The one-dimensional soft-Coulomb model of H₄⁺

Three electrons on a continuous line repel by w(r) = 1/√(r² + 1), in atomic units. Fixed nuclei of charges 1, 1, 1 and 1 at x = −4.75, −0.75, 1.75 and 4.75 attract each with v(x) = −1/√((x + 4.75)² + 1) − 1/√((x + 0.75)² + 1) − 1/√((x − 1.75)² + 1) − 1/√((x − 4.75)² + 1). E is the lowest quartet, and E′ the second quartet. Nuclear repulsion is not included.

Bounds, including those on v and orbital energies, are rounded outwards (lower ones down, upper ones up). Gaps come from the printed numbers.

Cutting the line at ±15 with Neumann conditions can only lower E, and v ≥ −0.287 outside. With one, two or three electrons out there, their repulsion dropped and the rest bounded as below, the energy is at least −2.755 − 0.287 = −3.042, −1.638 − 2 × 0.287 = −2.212 or −3 × 0.287 = −0.861. So a lower bound for |x| < 15 holds on the whole line, up to −3.042.

At the nuclei, v(−4.75) = −1 − 1/√17 − 1/√43.25 − 1/√91.25 = −1.499, v(−0.75) = −1/√17 − 1 − 1/√7.25 − 1/√31.25 = −1.793, v(1.75) = −1/√43.25 − 1/√7.25 − 1 − 1/√10 = −1.840 and v(4.75) = −1/√91.25 − 1/√31.25 − 1/√10 − 1 = −1.600. Inside the cuts, orbitals 1 to 5 have energies of at least −1.638, −1.406, −1.238, −1.128, −0.849. Dropping w gives E ≥ −1.638 − 1.406 − 1.238 = −4.282.

A preliminary trial state gives E ≤ −3.57. Bazley's inequality w ≥ P[P(w + c)⁻¹P]⁻¹P − c holds for any projection P and shift c > 0. If P keeps the orbital products with energy under the cutoff −3.57 + 3c, all others stay at or above −3.57, and a finite matrix gives the bound. Projected singly, the pairs in the orbitals (1,2,3), even or odd under exchange, would trade means for harmonic means:
pair | number | ⟨w⟩ | 1/⟨1/(w + 0.1)⟩ − 0.1
(1,2) odd | 1 | 0.451 − 0.124 ≈ 0.327 | 0.288
(1,3) odd | 1 | 0.310 − 0.039 ≈ 0.271 | 0.237
(2,3) odd | 1 | 0.336 − 0.101 ≈ 0.235 | 0.189
First order is about −4.282 + 0.327 + 0.271 + 0.235 ≈ −3.449. The cutoff −3.27 keeps 20 quartets and gives −3.575. The best trial state's main configurations in the first eight orbitals have these uncertified weights.
orbitals | energy | in that matrix's lowest state | in the best trial state
(1,2,3) | −1.638 − 1.406 − 1.238 = −4.282 | 0.6967 | 0.6821
(1,3,4) | −1.638 − 1.238 − 1.128 = −4.004 | 0.1443 | 0.1507
(1,2,4) | −1.638 − 1.406 − 1.128 = −4.172 | 0.1200 | 0.1209
(1,2,5) | −1.638 − 1.406 − 0.849 = −3.893 | 0.0270 | 0.0283
(2,3,4) | −1.406 − 1.238 − 1.128 = −3.772 | 0.0063 | 0.0074
(3,4,5) | −1.238 − 1.128 − 0.849 = −3.215 | left out | 0.0023
(1,4,5) | −1.638 − 1.128 − 0.849 = −3.615 | 0.0018 | 0.0020
all others | – | 0.0039 | 0.0063

Rayleigh–Ritz with walls at ±15 gives upper bounds, and gaps are relative to w's effect, 0.711.
c | cutoff | Neumann states | lower | upper | gap | time
0.1 | −3.27 | 20 | −3.5744 | −3.5660 | 1.2% | 60 ms
0.3 | −2.67 | 65 | −3.5719 | −3.5705 | 0.20% | 80 ms
0.7 | −1.47 | 323 | −3.57113 | −3.57086 | 0.038% | 0.11 s
1.5 | 0.93 | 1449 | −3.570969 | −3.570937 | 0.0045% | 2.1 s
So −3.570969 ≤ E ≤ −3.570937. The trial state has ⟨Σw⟩ ≈ 0.631 and largest natural occupations 0.999, 0.996, 0.995, 0.005, with 0.92, 0.67, 0.62 and 0.79 electrons nearest to x = −4.75, −0.75, 1.75 and 4.75.

The same method encloses the other state.
state | bound without w (inside the cuts) | main orbitals and weight | lower | upper | minus E
second quartet | −4.172 | (1,2,4), 69% | −3.346015 | −3.345947 | [0.224922, 0.225022]

Moving the four nuclei gives:
spacings | nuclear repulsion | that plus E | E′ − E
3, 1.5, 2 | 1.9619 | [−2.11825, −2.11784] | [0.33054, 0.33146]
3.5, 2, 2.5 | 1.6132 | [−2.19664, −2.19643] | [0.28116, 0.28173]
4, 2.5, 3 | 1.3657815 | [−2.205188, −2.205155] | [0.224922, 0.225022]
4.5, 3, 3.5 | 1.1826 | [−2.18385, −2.18370] | [0.17303, 0.17350]
5.5, 4, 4.5 | 0.9311 | [−2.12087, −2.12082] | [0.09502, 0.09517]
So along this path the total has a local minimum between (3.5, 2, 2.5) and (4.5, 3, 3.5).